Weighted clusters for the spin-1/2 XXZ model on the bond-decorated triakis triangular lattice, J = (1, 1, 1), Δ = 0.5

Spins 1/2 sit on the infinite triakis triangular lattice with an extra site on every bond. Its 2D cell has twelve sites (A, B1, B2, C1 to C3, D1 to D6), and C1(0,−1) is C1 shifted by (0,−1) cells. Each cell's 18 bonds form three symmetry classes:
class 1, J₁ = 1: A–C1, A–C1(0,−1), A–C2, A–C2(1,0), A–C3, A–C3(−1,1) (making a connected net)
class 2, J₂ = 1: A–D1, A–D2, A–D3, A–D4, A–D5, A–D6(−1,0) (making six-arm stars)
class 3, J₃ = 1: B1–D1, B1–D2(0,1), B1–D6, B2–D3, B2–D4(0,−1), B2–D5(−1,0) (making three-arm stars)
H = Σ J (SˣᵢSˣⱼ + SʸᵢSʸⱼ + Δ SᶻᵢSᶻⱼ) counts each bond once, with Δ = 0.5 and ħ = 1. Bound the ground-state energy per site, e.

Bounds are rounded outwards (lower ones down, upper ones up). Unless stated otherwise, gaps and percentages come from the printed numbers.

Let t₁, t₂, t₃ be the means of ⟨SˣSˣ + SʸSʸ⟩ over each class and z₁, z₂, z₃ those of ⟨SᶻSᶻ⟩ over each class. Then e = 0.5 t₁ + 0.5 t₂ + 0.5 t₃ + 0.25 z₁ + 0.25 z₂ + 0.25 z₃. One bond splits by its total Sᶻ, with levels −0.625, 0.375, 0.125. Term by term, e ≥ −(3/2) × 0.625 = −0.9375.

Any state bounds e from above. These repeat a unit along the given cell vectors, perhaps with commuting or disjoint gates on top, so that interval arithmetic can evaluate them on the infinite lattice.
optimized unit | repeated by | e ≤
twelve unentangled spins | (1,0) (0,1) | −0.375 + 10⁻⁶
twelve spins with 18 commuting gates exp(−iθSᶻSᶻ), one a bond, in local axes | (1,0) (0,1) | −0.4377
one 16-site and two 4-site clusters | (1,0) (1,−2) | −0.4238
one 12-site cluster joined by one 4-site and one 3-site gate | (1,0) (0,1) | −0.4336

For Anderson's cluster bound, spread one cell's total couplings, 6 for t₁, 6 for t₂, 6 for t₃, 3 for z₁, 3 for z₂ and 3 for z₃, over the matching terms in a cluster, to make an operator W. Averaged over its symmetry copies, ⟨W⟩ = 12e in the ground state, so e ≥ λ/12 for its lowest eigenvalue λ. The weights can be tuned, and other terms added with weights that cancel over equivalent places, since neither changes that average. These are five of 38 clusters tried with tuned weights, each the best trade-off of bound and simplicity in its size range, except IV, picked as a weaker contrast:
I, a class-3 bond with its three neighbours and two further sites: B1, D1, A, D6, D2(0,1), C3, C3(−1,1)
II, D1 with its two neighbours and six further sites: D1, B1, A, C1, C2(1,0), D4, D5, D6, D2(0,1)
III, D1 with its two neighbours and nine further sites: D1, B1, A, D3, C1, C2(1,0), D4, D5, D6, D2(0,1), C3, C3(−1,1)
IV, a class-1 hexagon with three of its 30 neighbours and three further sites: A, C1, A(0,1), C3(0,1), A(1,0), C2(1,0), D3, D4(0,1), D5(1,0), B2, B2(2,0), B2(0,2)
V, D1 with its two neighbours and eleven further sites: D1, B1, A, D3, C1, C2(1,0), D4, D5, D2, D6(−1,0), D6, D2(0,1), C3, C3(−1,1)

The table has certified lower bounds on e, with the number of free weights in brackets. The gap is from a row's best bound to the best trial state's energy, relative to that energy's magnitude, 0.4377.
cluster | sites | bonds by class | equal weights | tuned weights | added pair terms | added four-site terms | gap | seconds
I | 7 | 2+1+3 | −0.5502 | −0.5370 (2) | −0.5336 (4) | −0.5336 (7) | 22% | 0.2
II | 9 | 2+3+3 | −0.5008 | −0.4965 (4) | −0.4912 (10) | not run | 12% | 0.4
III | 12 | 4+4+3 | −0.4736 | −0.4666 (8) | −0.4639 (26) | not run | 6.0% | 2
IV | 12 | 6+3+3 | −0.5792 | none free | none free | not run | 32% | 0.2
V | 14 | 4+6+3 | −0.4676 | −0.4603 (10) | −0.4557 (46) | not run | 4.1% | 20
On V, tuned weights close 24% of the gap from −0.4676 and added pair terms 15%. The 9 sites of II beat the 12 of IV by 0.088.

Number the sites of V from 1 to 14. Each row's terms share its weight evenly.
for | terms | equal weight | mean in a ground state of that W | tuned weight
t₁ | 3–5, 3–6 | 3 | −0.284 | 3
t₁ | 3–13, 3–14 | 3 | −0.284 | 3
t₂ | 1–3 | 1 | −0.209 | 3.7
t₂ | 3–4 | 1 | −0.266 | 0.5
t₂ | 3–7, 3–8 | 2 | −0.266 | 0.9
t₂ | 3–9, 3–10 | 2 | −0.266 | 0.9
t₃ | 1–2 | 2 | −0.303 | 2.9
t₃ | 2–11, 2–12 | 4 | −0.328 | 3.1
z₁ | 3–5, 3–6 | 1.5 | −0.037 | 1.5
z₁ | 3–13, 3–14 | 1.5 | −0.037 | 1.5
z₂ | 1–3 | 0.5 | −0.018 | −1.6
z₂ | 3–4 | 0.5 | −0.019 | 0.9
z₂ | 3–7, 3–8 | 1 | −0.019 | 1.9
z₂ | 3–9, 3–10 | 1 | −0.019 | 1.8
z₃ | 1–2 | 1 | −0.082 | 0.7
z₃ | 2–11, 2–12 | 2 | −0.098 | 2.3
Equal weights let t₂ be −0.266 on 3–7 but −0.209 on the equivalent 1–3. Tuning gives these two terms the weights 0.45 and 3.7, and both means become −0.248 in a mixture of the tuned W's lowest states. For total Sᶻ = 0, 1, 2, 3, 4, W's lowest levels are −5.5229, −5.5234, −5.5162, −5.4658, −5.3079, and no other sector goes below the least of them. With these rounded weights, interval Cholesky factorization proves W ≥ −5.5235, so e ≥ −0.4603.

That optimum still tells apart operators that the lattice makes equivalent. Added terms equalize the sets (a), (b) and (c) in turn, each the best of up to four tried, using ten of the 36 further free weights.
set | added terms | mean just before its turn | weight
(a) | SˣSˣ + SʸSʸ on 1–9, 1–10 | 0.228 | −0.84
(a) | SˣSˣ + SʸSʸ on 4–7, 4–8 | 0.256 | 0.37
(a) | SˣSˣ + SʸSʸ on 7–8 | 0.256 | 0.18
(a) | SˣSˣ + SʸSʸ on 9–10 | 0.256 | 0.29
(b) | Sᶻ₁Sᶻ₉, Sᶻ₁Sᶻ₁₀ | −0.020 | −0.63
(b) | Sᶻ₄Sᶻ₇, Sᶻ₄Sᶻ₈ | 0.014 | 0.26
(b) | Sᶻ₇Sᶻ₈ | 0.014 | 0.12
(b) | Sᶻ₉Sᶻ₁₀ | 0.014 | 0.25
(c) | SˣSˣ + SʸSʸ on 1–5, 1–6 | 0.246 | −0.06
(c) | SˣSˣ + SʸSʸ on 5–7, 6–8 | 0.254 | 0.11
(c) | SˣSˣ + SʸSʸ on 5–12, 6–11 | 0.239 | −0.2
(c) | SˣSˣ + SʸSʸ on 7–14, 8–13 | 0.254 | 0.11
(c) | SˣSˣ + SʸSʸ on 9–13, 10–14 | 0.252 | 0.04
The 16 earlier weights are now 3.18, 2.82, 3.58, 0.58, 1.38, 0.46, 2.98, 3.02, 1.33, 1.67, −1.68, 0.86, 1.54, 2.28, 0.83, 2.17. With this rounding, W ≥ −5.4982, so e ≥ −0.4582, a gain of 0.0021. With unrounded weights, the three steps bring 20%, 73% and 7% of the gain. The table's −0.4557 comes from a separate certificate, with all 46 free weights tuned to seven decimals.

The best lower bound is the table's entry for V with added pair terms, whose certificate isn't printed. So −0.4557 ≤ e ≤ −0.4377, which is 0.0627 to 0.0807 below the unentangled state's −0.375. Quantum Monte Carlo on 768 sites at temperature 1/40 gives an uncertified −0.4406 ± 0.0001, 84% of the way from the lower bound to the upper.
uncertified mean | optimum of cluster V | best trial state | difference × coefficient in e
t₁ | −0.2830 | −0.2598 | 0.0116
t₂ | −0.2444 | −0.2376 | 0.0034
t₃ | −0.3100 | −0.3079 | 0.0011
z₁ | −0.0370 | −0.0292 | 0.0020
z₂ | −0.0193 | −0.0270 | −0.0019
z₃ | −0.0915 | −0.0842 | 0.0018
The last column adds up to 0.0180, which is cluster V's gap.

Retuning cluster III, without added terms, at other values of Δ gives these bounds, beside some of its uncertified means:
Δ | e ≥ | z₁ | z₂ | z₃
−0.1 | −0.4216 | −0.03 | −0.03 | −0.07
0.1 | −0.4354 | −0.03 | −0.03 | −0.08
0.3 | −0.4504 | −0.03 | −0.03 | −0.09
0.7 | −0.4841 | −0.04 | −0.04 | −0.10
0.9 | −0.5032 | −0.05 | −0.05 | −0.11
1.3 | −0.5968 | −0.21 | −0.20 | −0.20
Used as a trial state at another Δ, the original ground state has energy e + (0.5 z₁ + 0.5 z₂ + 0.5 z₃)(Δ − 0.5), which can't be below that row's bound. Since e ≤ −0.4377, Δ = 0.9 gives 0.5 z₁ + 0.5 z₂ + 0.5 z₃ ≥ (−0.5032 + 0.4377)/0.4 ≥ −0.164 and Δ = −0.1 gives 0.5 z₁ + 0.5 z₂ + 0.5 z₃ ≤ (−0.4216 + 0.4377)/(−0.6) ≤ −0.026.